Density-matrix bounds for the vinylidene radical anion (H₂CC⁻) as the C1–H1 bond stretches, (7e, 6o)

The model geometry is planar C2v, with these bond lengths in Å: C1–C2 1.34; C1–H1, C1–H2 1.12. Angle: H1–C1–H2 111°. From there C1–H1 is set to r = 1, 1.12, 1.3, 1.6, 1.9, 2.2 and 2.8 Å, the pieces moving rigidly. At each point H is the Coulomb Hamiltonian of 7 electrons in the 6 natural orbitals of a ²A′ CASSCF/cc-pVDZ solution, with 4 inner orbitals (4 a′) kept full. This finite model is defined by its integrals in double precision, and its lower bounds say nothing about the continuum.

Orbitals at 1.12 Å (Cs labels; main atomic weights):
1 (a′): on C2; C2 2s 58%, C2 2p 34%
2 (a′): σ(C1–H1); H1 1s 46%, C1 2p 40%
3 (a″): π(C1–C2); C1 2p 63%, C2 2p 36%
4 (a′): C2 2p
5 (a″): π*(C1–C2); C2 2p 61%, C1 2p 37%
6 (a′): σ*(C1–H1); H1 1s 46%, C1 2p 30%

E(r) is H's lowest doublet eigenvalue, in millihartree (mEh) from −76.746 hartree. The correlation energy will mean its depth below Φ, the high-spin determinant of these orbitals with most weight in that state. How do the lower bounds hold up along this path, and what do they prove about its shape?

Energy bounds are rounded outwards (lower ones down, upper ones up). The gaps and percentages that follow come from the printed numbers.

⟨H⟩ is linear in the one- and two-electron density matrices (the moments), so its minimum under conditions that every state obeys is a lower bound, here certified in interval arithmetic. The minimizing moments are called the optimum. With annihilators a, occupations n = a†a and their total N, ⟨B†B⟩ ≥ 0 for any linear combination B of monomials aa (D), a†a† (Q) or a†a (G). For aaa (T1) or a†aa (T2), the three-electron terms cancel in ⟨B†B + BB†⟩ ≥ 0. With S_z = S = 1/2, the sum rules are ⟨X(N↑ − 4)⟩ = ⟨X(N↓ − 3)⟩ = ⟨XS₊⟩ = 0 for X = 1 or a†a.

Full CI gives the trial state Ψ (²A′), which is numerically exact, so the gaps below are the lower bounds' own slack.
r | natural occupations | weight of Φ | correlation energy | E ≤
1 Å | 1.99 1.98 1.94 1.00 0.07 0.02 | 0.95 | 43.4 | −35.326
1.12 Å | 1.99 1.98 1.94 1.00 0.07 0.02 | 0.95 | 47.5 | −47.351
1.3 Å | 1.99 1.96 1.93 1.00 0.07 0.04 | 0.94 | 55.8 | −39.908
1.6 Å | 1.99 1.93 1.93 1.00 0.08 0.08 | 0.91 | 77.3 | −14.462
1.9 Å | 1.98 1.93 1.91 0.99 0.10 0.08 | 0.89 | 88.9 | 0.020
2.2 Å | 1.99 1.93 1.92 0.99 0.10 0.08 | 0.91 | 82.3 | 3.336
2.8 Å | 1.99 1.93 1.91 1.00 0.09 0.08 | 0.92 | 80.9 | 2.395

Lower bounds, with each gap as a share of the correlation energy:
r | DQ | DQG | DQG+T1 | DQG+T1+T2
1 Å | −93.4 (134%) | −38.87 (8.2%) | −35.893 (1.3%) | −35.359 (0.076%)
1.12 Å | −135.2 (185%) | −51.58 (8.9%) | −48.206 (1.8%) | −47.405 (0.11%)
1.3 Å | −199.7 (286%) | −45.33 (9.7%) | −41.393 (2.7%) | −40.021 (0.20%)
1.6 Å | −275 (337%) | −22.10 (9.9%) | −17.36 (3.7%) | −14.841 (0.49%)
1.9 Å | −299 (336%) | −8.12 (9.2%) | −3.53 (4.0%) | −0.679 (0.79%)
2.2 Å | −289 (355%) | −3.45 (8.2%) | 0.01 (4.0%) | 2.535 (0.97%)
2.8 Å | −264 (329%) | −3.18 (6.9%) | −0.48 (3.6%) | 1.575 (1.0%)
mean seconds | 0.1 | 0.2 | 0.4 | 2.2

Next is the DQG optimum, uncertified. An eigenvalue is the least value of a condition's mean square over B with coefficients of norm 1 (– if above −10⁻⁵).
r | DQG gap | largest difference from Ψ's occupations | T1 eigenvalue | T2 eigenvalue | gap closed by T1
1 Å | 3.544 | 0.0047 | −0.0040 | −0.0057 | 84%
1.12 Å | 4.229 | 0.0066 | −0.0052 | −0.0068 | 80%
1.3 Å | 5.422 | 0.010 | −0.0081 | −0.010 | 73%
1.6 Å | 7.638 | 0.015 | −0.013 | −0.016 | 62%
1.9 Å | 8.14 | 0.016 | −0.014 | −0.019 | 56%
2.2 Å | 6.786 | 0.017 | −0.010 | −0.015 | 51%
2.8 Å | 5.575 | 0.015 | −0.0092 | −0.014 | 48%

At 1.12 Å, Ψ has the leading weights |222100⟩ 0.950, |220120⟩ 0.027, |202102⟩ 0.0079 (digits are occupations of that point's natural orbitals, in order). The DQG optimum violates T2, for example on orbitals 1 [on C2], 3 [π(C1–C2)] and 4 [C2 2p]. Take B₁ = a†₁↑a₄↓a₃↓ and B₂ = a†₃↑a₄↓a₁↓ (braces are anticommutators).
rounded mean of | Ψ | DQG
{B₁†, B₁} = (1−n₁↑)n₃↓n₄↓ + n₁↑(1−n₃↓)(1−n₄↓) = n₁↑ − n₁↑n₃↓ − n₁↑n₄↓ + n₃↓n₄↓ | 0.0305 | 0.0334
{B₂†, B₂} = n₁↓(1−n₃↑)n₄↓ + (1−n₁↓)n₃↑(1−n₄↓) | 0.0034 | 0.0007
{B₁†, B₂} = −[n₄↓ + (1−n₄↓)]a†₃↑a†₃↓a₁↓a₁↑ = −a†₃↑a†₃↓a₁↓a₁↑ | −0.0089 | −0.0102
In the last column the cross term's size exceeds the Cauchy–Schwarz limit √(0.0334×0.0007) = 0.0048. For B = B₁ + 3B₂, ⟨B†B + BB†⟩ = 0.0334 + 9×0.0007 − 6×0.0102 = −0.0215, against 0.0077 in Ψ. Alone, this 2×2 block gives E ≥ −51.47, closing 2.6% of the gap.

That optimum also violates T1, for example on orbitals 1 [on C2], 3 [π(C1–C2)] and 5 [π*(C1–C2)]. For B = a₅↓a₃↓a₁↓, {B†, B} = n₁↓n₃↓n₅↓ + (1−n₁↓)(1−n₃↓)(1−n₅↓) = 1 − n₁↓ − n₃↓ − n₅↓ + n₁↓n₃↓ + n₁↓n₅↓ + n₃↓n₅↓ has the mean 0.0006 in Ψ, but −0.0014 in that optimum. Alone, this inequality gives E ≥ −51.51, closing 1.7% of the gap.

At 1.9 Å, where the DQG gap is largest in mEh, Ψ has the leading weights |222100⟩ 0.890, |221110⟩ 0.035, |202102⟩ 0.021. The DQG optimum violates T2, for example on orbitals 2 [π(C1–C2)], 5 [σ*(C1–H1)] and 6 [π*(C1–C2)]. Take B₁ = a†₅↓a₆↓a₂↓ and B₂ = a†₅↑a₆↓a₂↑.
rounded mean of | Ψ | DQG
{B₁†, B₁} = n₂↓(1−n₅↓)n₆↓ + (1−n₂↓)n₅↓(1−n₆↓) = n₅↓ − n₂↓n₅↓ + n₂↓n₆↓ − n₅↓n₆↓ | 0.007 | 0.003
{B₂†, B₂} = n₂↑(1−n₅↑)n₆↓ + (1−n₂↑)n₅↑(1−n₆↓) | 0.010 | 0.000
{B₁†, B₂} = −[n₆↓ + (1−n₆↓)]a†₂↓a†₅↑a₅↓a₂↑ = −a†₂↓a†₅↑a₅↓a₂↑ | −0.004 | −0.007
In the last column B₂ has a mean square of about zero, which by Cauchy–Schwarz leaves no room for such a cross term. For B = B₁ + B₂, ⟨B†B + BB†⟩ = 0.003 + 0.000 − 2×0.007 = −0.011, against 0.009 in Ψ. Alone, this 2×2 block gives E ≥ −8.01, closing 1.4% of the gap.

That optimum also violates T1, for example on orbitals 3 [σ(C1–H1)], 4 [mixed] and 5 [σ*(C1–H1)]. Take B₁ = a₅↓a₅↑a₄↓ and B₂ = a₅↓a₄↑a₃↓.
rounded mean of | Ψ | DQG
{B₁†, B₁} = n₄↓n₅↑n₅↓ + (1−n₄↓)(1−n₅↑)(1−n₅↓) = 1 − n₄↓ − n₅↑ − n₅↓ + n₄↓n₅↑ + n₄↓n₅↓ + n₅↑n₅↓ | 0.915 | 0.906
{B₂†, B₂} = n₃↓n₄↑n₅↓ + (1−n₃↓)(1−n₄↑)(1−n₅↓) | 0.029 | 0.024
{B₁†, B₂} = [n₅↓ + (1−n₅↓)]a†₄↓a†₅↑a₄↑a₃↓ = a†₄↓a†₅↑a₄↑a₃↓ | −0.149 | −0.159
In the last column the cross term's size exceeds the Cauchy–Schwarz limit √(0.906×0.024) = 0.147. For B = B₁ + 5B₂, ⟨B†B + BB†⟩ = 0.906 + 25×0.024 − 10×0.159 = −0.084, against 0.150 in Ψ. Alone, this 2×2 block gives E ≥ −8.07, closing 0.6% of the gap.

At 2.8 Å, Ψ has the leading weights |222100⟩ 0.915, |211111⟩ 0.027, |220120⟩ 0.025. The DQG optimum violates T2, for example on orbitals 2 [π(C1–C2)], 3, 5 [mixed] and 6 [π*(C1–C2)]. Take B₁ = a†₂↑a₆↓a₃↓ and B₂ = a†₆↑a₆↓a₅↓.
rounded mean of | Ψ | DQG
{B₁†, B₁} = (1−n₂↑)n₃↓n₆↓ + n₂↑(1−n₃↓)(1−n₆↓) = n₂↑ − n₂↑n₃↓ − n₂↑n₆↓ + n₃↓n₆↓ | 0.047 | 0.051
{B₂†, B₂} = n₅↓(1−n₆↑)n₆↓ + (1−n₅↓)n₆↑(1−n₆↓) | 0.006 | 0.002
{B₁†, B₂} = [n₆↓ + (1−n₆↓)]a†₃↓a†₆↑a₅↓a₂↑ = a†₃↓a†₆↑a₅↓a₂↑ | 0.016 | 0.020
In the last column the cross term's size exceeds the Cauchy–Schwarz limit √(0.051×0.002) = 0.010. For B = B₁ − 2B₂, ⟨B†B + BB†⟩ = 0.051 + 4×0.002 − 4×0.020 = −0.021, against 0.007 in Ψ. Alone, this 2×2 block, the better of two tried, gives E ≥ −3.08, closing 1.8% of the gap.

One point's lower bound and another's upper bound enclose E(2.8 Å) − E(1.12 Å), which the trial energies put at 49.746.
conditions | at least | at most | width over that
DQG | −3.18 − (−47.351) = 44.171 | 2.395 − (−51.58) = 53.975 | 20%
DQG+T1 | −0.48 − (−47.351) = 46.871 | 2.395 − (−48.206) = 50.601 | 7.5%
DQG+T1+T2 | 1.575 − (−47.351) = 48.926 | 2.395 − (−47.405) = 49.8 | 1.8%
DQG proves that 1.12 Å is the lowest of these points in this orbital space, whereas DQ cannot rule out 1 Å, 1.3 Å, 1.6 Å, 1.9 Å, 2.2 Å or 2.8 Å.